Is there a complete gap above band 7 of a square lattice with plane group p4?

An atom in the infinite continuum has H = −∇² + V with

V = −6 cos x cos y + 2 (cos 2x + cos 2y) + 1.5 [cos(2x + y) + cos(x − 2y)] + 2 [cos(2x − y) + cos(x + 2y)].

Lengths are in units of a/2π and energies of (2πħ/a)²/2m, for a square of side a. Reciprocal vectors G = (h, j) have integer entries, and |G|² = h² + j². Bound Δ = min E₈(k) − max E₇(k), over the whole Brillouin zone of the primitive cell.

Bounds are rounded outwards (lower ones down, upper ones up), and squared distances are rounded up. Percentages and bounds on Δ come from the printed numbers, unless marked “before rounding” or “by slope”.

Term by term V ≥ −(6×1 + 2×2 + 1.5×2 + 2×2) = −17, and subdividing the cell proves V ≥ v = −9.01. Treated as separate oscillators (uncertified), the wells give Δ ≈ 0.96.

well at (in units of π) | per primitive cell | V | curvatures κ | quanta √(2κ) | lowest level
(1, 1) | 1 | −9.00 | 15.5, 15.5 | 5.57, 5.57 | −3.43
(0.41, 0.35) | 4 | −5.69 | 8.07, 15.3 | 4.02, 5.53 | −0.92

Symmetry and time reversal leave 1/4 of the zone, a triangle with corners Γ = (0, 0), M = (1/2, 1/2) and M′ = (1/2, −1/2), where |k|² ≤ 1/2. Plane waves up to a cutoff give upper bounds. On the rest H(k) ≥ d(G) = (|G| − |k|max)² − 9.01. If every d exceeds 0.9, subtracting Σ V|G⟩⟨G|V/(d − 0.9) over them (Schur) gives a lower matrix, whose levels below 0.9 are lower bounds at every k. Where a coarse search puts the edges, the two matrices give:

G² up to | waves | least d | E₇ at X = (1/2, 0) | E₈ at Γ
2 | 9 | (√4 − 0.707)² − 9.01 ≈ −7.3 | ≤ 3.138, no lower bound | ≤ 5.013, no lower bound
5 | 21 | (√8 − 0.707)² − 9.01 ≈ −4.5 | ≤ 1.083, no lower bound | ≤ 1.027, no lower bound
13 | 45 | (√16 − 0.707)² − 9.01 ≈ 1.8 | [−1.740, 0.474] | [−1.317, 0.954]
29 | 97 | (√32 − 0.707)² − 9.01 ≈ 15.5 | [0.3066, 0.3119] | [0.7827, 0.7857]
53 | 177 | (√58 − 0.707)² − 9.01 ≈ 38.7 | [0.308948, 0.308957] | [0.784201, 0.784207]

With 177 waves, the symmetry points and corners show that Δ ≤ 0.785 − 0.308 = 0.477:

k | levels for V = 0 | lower bands, roughly | E₇ | E₈
Γ | 0, 1 (×4), 2 (×4) | −4.04, −2.05, −1.62, −1.62, −0.99, 0.10 | [0.104, 0.105] | [0.784, 0.785]
X = (1/2, 0) | 1/4 (×2), 5/4 (×4), 9/4 (×2) | −4.04, −2.08, −1.60, −1.59, −1.07, 0.06 | [0.308, 0.309] | [0.813, 0.814]
M | 1/2 (×4), 5/2 (×8) | −4.04, −2.06, −1.63, −1.63, −0.97, 0.13 | [0.130, 0.131] | [0.815, 0.816]

In between, use that H(k) − |k|² is affine in k. Cut the domain into six cells and freeze the seven lowest states of each centre. Their top Ritz value is at least E₇ and convex in k, so the corners prove E₇ ≤ 0.477:

corners | top Ritz value there
Γ, (1/4, 1/4), (1/2, 0) | 0.262, 0.244, 0.477
Γ, (1/2, 0), (1/4, −1/4) | 0.266, 0.473, 0.239
(1/4, −1/4), (1/2, −1/4), M′ | 0.284, 0.245, 0.207
(1/4, −1/4), (1/2, 0), (1/2, −1/4) | 0.227, 0.418, 0.258
(1/4, 1/4), (1/2, 1/4), (1/2, 0) | 0.224, 0.257, 0.421
(1/4, 1/4), M, (1/2, 1/4) | 0.279, 0.211, 0.247

For E₈, cut the domain afresh, and in each cell add to the lower matrix a large multiple of the projector on the centre's seven lowest states. That has rank seven, so the least eigenvalue μ is still at most E₈. For any point c, μ − |k − c|² is concave in k, so its least value at the corners bounds the whole cell. With rounded entries this gives E₈ ≥ 0.688:

corners | μ there | c | squared distance to c | least difference
Γ, (1/4, 0), (1/4, −1/4) | 0.753, 0.785, 0.773 | (0.1, −0.1) | 0.020, 0.033, 0.045 | 0.728
Γ, (1/4, 1/4), (1/4, 0) | 0.753, 0.777, 0.785 | (0.1, 0.1) | 0.020, 0.045, 0.033 | 0.732
(1/4, −1/4), (1/2, 0), M′ | 0.782, 0.754, 0.751 | (0.5, −0.25) | 0.063, 0.063, 0.063 | 0.688
(1/4, 0), (1/4, 1/4), (1/2, 0) | 0.785, 0.776, 0.783 | (0.37, 0.13) | 0.032, 0.029, 0.034 | 0.747
(1/4, 0), (1/2, 0), (1/4, −1/4) | 0.785, 0.784, 0.771 | (0.36, −0.14) | 0.032, 0.040, 0.025 | 0.744
(1/4, 1/4), M, (1/2, 0) | 0.776, 0.751, 0.757 | (0.5, 0.26) | 0.063, 0.058, 0.068 | 0.689

Conversely, E₇ ≥ 0.308948 at X = (1/2, 0) and E₈ ≤ 0.784207 at Γ, so Δ ≤ 0.475259. The slack is the distance to that, as a share of its size. Now bisect the worst cell repeatedly, each half keeping its parent's bound if that is better. Here the corner values and distances aren't rounded. For comparison, the last column uses only that √(E + 9.01) has slope at most 1 in k, with at least as many cells.

cells | max E₇ ≤ | min E₈ ≥ | Δ ≥ | slack | time | Δ ≥, by slope
1 + 1 | 0.902 | 0.332 | −0.570 | 220% | 28 ms | −5.960
6 + 6 | 0.477 | 0.690 | 0.213 | 55% | 0.2 s | −2.636
24 + 24 | 0.317 | 0.773 | 0.456 | 4.1% | 0.9 s | −0.998
100 + 100 | 0.308957 | 0.784189 | 0.475232 | 0.0057% | 3.4 s | −0.189

So 0.475232 ≤ Δ ≤ 0.475259, and the gap is complete. Before rounding, the cutoff's uncertainty in the two levels behind the upper bound makes up 52% of this interval. Discarding the cells whose bounds rule them out puts the maximum within 0.004 of X = (1/2, 0) and the minimum within 0.045 of Γ, up to symmetry, so the gap is indirect. The oscillator estimate is about 2.0 times the gap.

The same proof at other depths gives:

V scaled by | max E₇ | min E₈ | Δ
0.25 | [2.237, 2.238] | [1.852, 1.854] | [−0.386, −0.383]
0.5 | [1.848, 1.850] | [1.715, 1.716] | [−0.135, −0.132]
0.75 | [1.197, 1.198] | [1.337, 1.338] | [0.139, 0.141]
1 | [0.308948, 0.308957] | [0.784189, 0.784207] | [0.475232, 0.475259]

The gap opens between 0.5 and 0.75 times this depth.